Moment hierarchy for the spin-1/2 XY model on a six-coordinated cubic net, J = (1, 0.6)

Spins 1/2 with Pauli matrices X, Y, Z sit on an infinite six-coordinated cubic net. Its 3D cell has eight sites (A1 to A8), and A7(0,−1,0) is A7 shifted by (0,−1,0) cells. Each cell's 24 bonds form two symmetry classes:
class 1, J₁ = 1: A1–A7(0,−1,0), A1–A7(−1,−1,0), A1–A7(0,−1,1), A2–A3, A2–A3(−1,1,0), A2–A3(0,1,1), A4–A8(0,0,2), A4–A8(0,1,2), A4–A8(−1,1,2), A5–A6(−2,0,0), A5–A6(−2,1,0), A5–A6(−2,1,1) (making sheets)
class 2, J₂ = 0.6: A1–A2, A1–A4, A1–A5, A2–A4, A2–A5, A3–A6, A3–A7, A3–A8, A4–A5, A6–A7, A6–A8, A7–A8 (making tetrahedra)
H = Σ J (XᵢXⱼ + YᵢYⱼ) counts each bond once. Bound the ground-state energy per site, e.

Bounds and proved ranges are rounded outwards (lower ends down, upper ends up). Gaps and percentages come from the printed numbers.

Let t₁, t₂ be the means of ⟨XX + YY⟩ over each class. Then e = 1.5 t₁ + 0.9 t₂. Averaged over spin rotations about z, a bond has ⟨XX⟩ = ⟨YY⟩ = t/2. One bond splits into blocks with ZZ = −1 and 1, with levels −2, 2, 0 in class 1; −1.2, 1.2, 0 in class 2. Term by term, e ≥ −(3/2) × 2 − (3/2) × 1.2 = −4.8000.

Any state bounds e from above. These repeat a unit along the given cell vectors, perhaps with commuting or disjoint gates on top, so that interval arithmetic can evaluate them on the infinite lattice.
optimized unit | repeated by | e ≤
eight unentangled spins | (1,0,0) (0,1,0) (0,0,1) | −1.8 + 10⁻⁶
eight spins with 24 commuting gates exp(−iθSᶻSᶻ), one a bond, in local axes | (1,0,0) (0,1,0) (0,0,1) | −1.9686
two 12-site clusters | (1,0,0) (1,−1,1) (0,1,2) | −1.8905
two 12-site clusters joined by six 4-site gates | (1,0,0) (1,−1,1) (0,1,2) | −1.9519

The matrix ⟨P†Q⟩ over any list of operators is positive semidefinite in every state. A ground state averaged over symmetries keeps its energy, so entries can be equated under translations and 48 point operations, and many vanish or coincide by spin symmetries and time reversal. Optimizing over the remaining entries, or moments, is a semidefinite program, whose dual certificate is verified in interval arithmetic. The list is centred on A1, with 1 included, and reach is the sum of an operator's sites' distances from the centre, in bonds. For example, with A1, A7(0,−1,0), A2, A7(−1,−1,0) as sites 0 to 3, the matrix's real part includes
P \ Q | X₀ | X₁ | X₂ | iZ₀Y₂ | iZ₀Y₃
X₀ | 1 | (1/2)t₁ | (1/2)t₂ | (1/2)t₂ | (1/2)t₁
X₁ | (1/2)t₁ | 1 | ⟨X₁X₂⟩ | 0 | 0
X₂ | (1/2)t₂ | ⟨X₁X₂⟩ | 1 | −⟨Z₀Z₂⟩ | 0
iZ₀Y₂ | (1/2)t₂ | 0 | −⟨Z₀Z₂⟩ | 1 | ⟨Y₂Y₃⟩
iZ₀Y₃ | (1/2)t₁ | 0 | 0 | ⟨Y₂Y₃⟩ | 1

rung | operators added (how many) | moments | e ≥ | relative gap to −1.9686 | uncertified t₁, t₂ | seconds
1 | X, Y, Z to reach 1 (21); H's own bond strings to reach 1 (12) | 10 | −2.6151 | 33% | −1.41, −0.55 | <0.1
2 | X, Y, Z to reach 2 (93); H's own bond strings to reach 3 (66) | 208 | −2.6021 | 32% | −1.41, −0.54 | 0.1
3 | other Pauli strings on bonds to reach 2 (63) | 251 | −2.1999 | 12% | −1.22, −0.41 | 0.1
4 | products of spins two steps apart to reach 2 (324) | 1106 | −2.1320 | 8.3% | −1.17, −0.41 | 1
5 | three-spin products to reach 2 (405) | 1106 | −2.1254 | 8.0% | −1.17, −0.41 | 3
6 | other Pauli strings on bonds to reach 4 (294); products of spins two steps apart to reach 3 (486); three-spin products to reach 3 (1080) | 4430 | −2.0826 | 5.8% | −1.16, −0.38 | 70
Three-spin products live on connected triples.

Starting from rung 5's −2.1254, each group of operators is either dropped or extended by one shell, and the extensions' gains were used to choose rung 6:
operators | e ≥ if dropped | next reach (how many) | moments | e ≥ if extended
X, Y, Z | −2.1254 | not run | – | –
H's own bond strings | −2.1291 | 4 (84) | 1301 | −2.1252
other Pauli strings on bonds | −2.1280 | 3 (231) | 2225 | −2.0972
products of spins two steps apart | −2.1853 | 3 (486) | 1870 | −2.1215
three-spin products | −2.1320 | 3 (1080) | 2555 | −2.0847
Dropping products of spins two steps apart costs most, 0.0599 or 38% of that rung's gap. Of the extensions that were run, that of three-spin products gains most, 0.0407 or 26% of that rung's gap. Adding other Pauli strings on bonds gained 0.4022 at first, but only 0.0026 of that is lost by dropping them now.

Rung 6 raises the −4.8000 found by hand to −2.0826, with a separate certificate that isn't printed. So −2.0826 ≤ e ≤ −1.9686, which is 0.1686 to 0.2826 below the unentangled state's −1.8. Minimizing and maximizing a mean under rung 5 and e ≤ −1.9686 bounds it too.
symmetry-averaged mean | rung 6, uncertified | best trial state | proved range
t₁ | −1.159 | −1.093 | −1.205 to −0.993
t₂ | −0.382 | −0.365 | −0.532 to −0.179
XX on A1–A3 (2 steps) | 0.166 | not run | −0.059 to 0.285
XX on A1–A1(1,0,0) (2 steps) | 0.485 | not run | 0.285 to 0.554
XX on A1–A2(0,−1,0) (3 steps) | −0.166 | not run | −0.448 to 0.491
XX on A1–A2(−1,0,0) (3 steps) | −0.165 | not run | −0.418 to 0.285

At other values of J₂, rung 5 and a state with commuting gates, its repeating unit and angles chosen afresh for each row, give these bounds, beside the rung's uncertified means:
J₂ | e ≥ | e ≤ | relative gap | t₁ | t₂ | XX on A1–A3
0 | −1.8085 | −1.6723 | 8.1% | −1.21 | 0.00 | 0.00
0.2 | −1.8969 | −1.7630 | 7.6% | −1.20 | −0.34 | 0.17
0.4 | −2.0064 | −1.8622 | 7.7% | −1.18 | −0.38 | 0.17
0.8 | −2.2516 | −2.0809 | 8.2% | −1.16 | −0.43 | 0.18
1 | −2.3832 | −2.1983 | 8.4% | −1.14 | −0.45 | 0.18
1.4 | −2.6595 | −2.4461 | 8.7% | −1.11 | −0.47 | 0.18